Spectral gap of a quantum graph with 14 vertices and 21 wires

The wires are AB, AC, AH, BL, CD, DG, DH, EF, EM, FH, FN, GI, IK, IM, JK, JL of length 1; BE, CL, DE, GJ, KM of length 3. The Hamiltonian is −d²/dx², with ψ continuous and outgoing slopes that add up to zero at each vertex, so λ₁ = 0. Bound the gap λ₂. How far does it rise when two vertices are merged?

Bounds are rounded outwards (lower ones down, upper ones up). Percentages and ratios come from the printed bounds.

Cutting FN disconnects the graph, so rearrangement compares it only with an interval of the same length 31 (Nicaise): λ₂ ≥ π²/961 ≥ 0.0102.

From above, take ψ linear on each wire, with A = −6, B = −4, C = −5, D = −3, E = −2, F = −6, G = 4, H = −6, I = 7, J = 6, K = 9, L = 0, M = 5, N = −7.

wire | ℓ | ∫ψ′² | ∫ψ | ∫ψ²
AB | 1 | 4 | −5 | 76/3
AC | 1 | 1 | −11/2 | 91/3
AH | 1 | 0 | −6 | 36
BE | 3 | 4/3 | −9 | 28
BL | 1 | 16 | −2 | 16/3
CD | 1 | 4 | −4 | 49/3
CL | 3 | 25/3 | −15/2 | 25
DE | 3 | 1/3 | −15/2 | 19
DG | 1 | 49 | 1/2 | 13/3
DH | 1 | 9 | −9/2 | 21
EF | 1 | 16 | −4 | 52/3
EM | 1 | 49 | 3/2 | 19/3
FH | 1 | 0 | −6 | 36
FN | 1 | 1 | −13/2 | 127/3
GI | 1 | 9 | 11/2 | 31
GJ | 3 | 4/3 | 15 | 76
IK | 1 | 4 | 8 | 193/3
IM | 1 | 4 | 6 | 109/3
JK | 1 | 9 | 15/2 | 57
JL | 1 | 36 | 3 | 12
KM | 3 | 16/3 | 21 | 151
all | 31 | 683/3 | 1/2 | 2221/3

With its mean removed, λ₂ ≤ (683/3)/(2221/3 − (1/2)²/31) = 84692/275401 ≤ 0.3076.

On all such functions, ∫ψ′² − 0.3∫ψ² has the diagonal (2.7, 1.833, 1.833, 2.733, 1.867, 2.7, 1.833, 2.7, 2.7, 1.833, 1.833, 1.833, 1.833, 0.9) and the off-diagonals −1.05 for ℓ = 1 and −0.4833 for ℓ = 3. Of its pivots 2.70, 1.43, 1.31, 1.89, 1.50, 1.97, 1.15, −1.76, 2.36, 1.75, 0.648, 2.16, 0.361, 0.087, one is negative, so these functions' gap exceeds 0.3. The rest of a general ψ vanishes at the vertices, adds its energy without a cross term, and costs at least π²/9. By Cauchy–Schwarz, 1/λ₂ ≤ 1/0.3 + 9/π², so λ₂ ≥ 0.2355. Dividing the wires into equal elements, the same two arguments give:

length | nodes | lower | upper | width/upper | time
1 | 24 | 0.2711 | 0.2789 | 2.8% | 2 ms
1/2 | 55 | 0.2722 | 0.2742 | 0.73% | 3 ms
1/4 | 117 | 0.27249 | 0.27297 | 0.18% | 8 ms
1/8 | 241 | 0.27255 | 0.27268 | 0.048% | 40 ms

On a wire of length ℓ, a solution of energy k² is fixed by its end values, which allows an exact count. The number of levels below k² is Σ⌊kℓ/π⌋ plus the number of negative Gaussian pivots of the vertex matrix with diagonal Σ cot kℓ and off-diagonals −1/sin kℓ.

Here every kℓ is below π, so only the pivots count.

k | pivots, A to N | count
0.52208 | 5.21, 2.71, 2.49, 3.60, 2.66, 3.71, 2.12, −4.06, 4.51, 3.28, 1.16, 4.17, 0.495, 0.00036 | 1
0.52209 | 5.21, 2.71, 2.49, 3.60, 2.66, 3.71, 2.12, −4.06, 4.51, 3.28, 1.16, 4.17, 0.495, −0.00016 | 2

The count alone gives 0.272567 ≤ λ₂ ≤ 0.272578, and its lower bound is 27 times the first one.

Merging is one constraint, so the new gap lies between λ₂ and λ₃. The same count gives λ₃ ≤ 0.3457, and is repeated for seven of the 91 pairs, starting where the trial ψ differs most.

merged | trial ψ at its vertices | new λ₂ ≥ | new λ₂ ≤ | change of midpoint
K with N | 9, −7 | 0.31652 | 0.31653 | +16%
D with K | −3, 9 | 0.34462 | 0.34463 | +26%
C with M | −5, 5 | 0.30498 | 0.30499 | +12%
E with M | −2, 5 | 0.33466 | 0.33467 | +23%
B with L | −4, 0 | 0.28640 | 0.28641 | +5.1%
J with K | 6, 9 | 0.28091 | 0.28092 | +3.1%
B with C | −4, −5 | 0.27322 | 0.27323 | +0.24%

Among these, the largest rise is 26%, for D with K.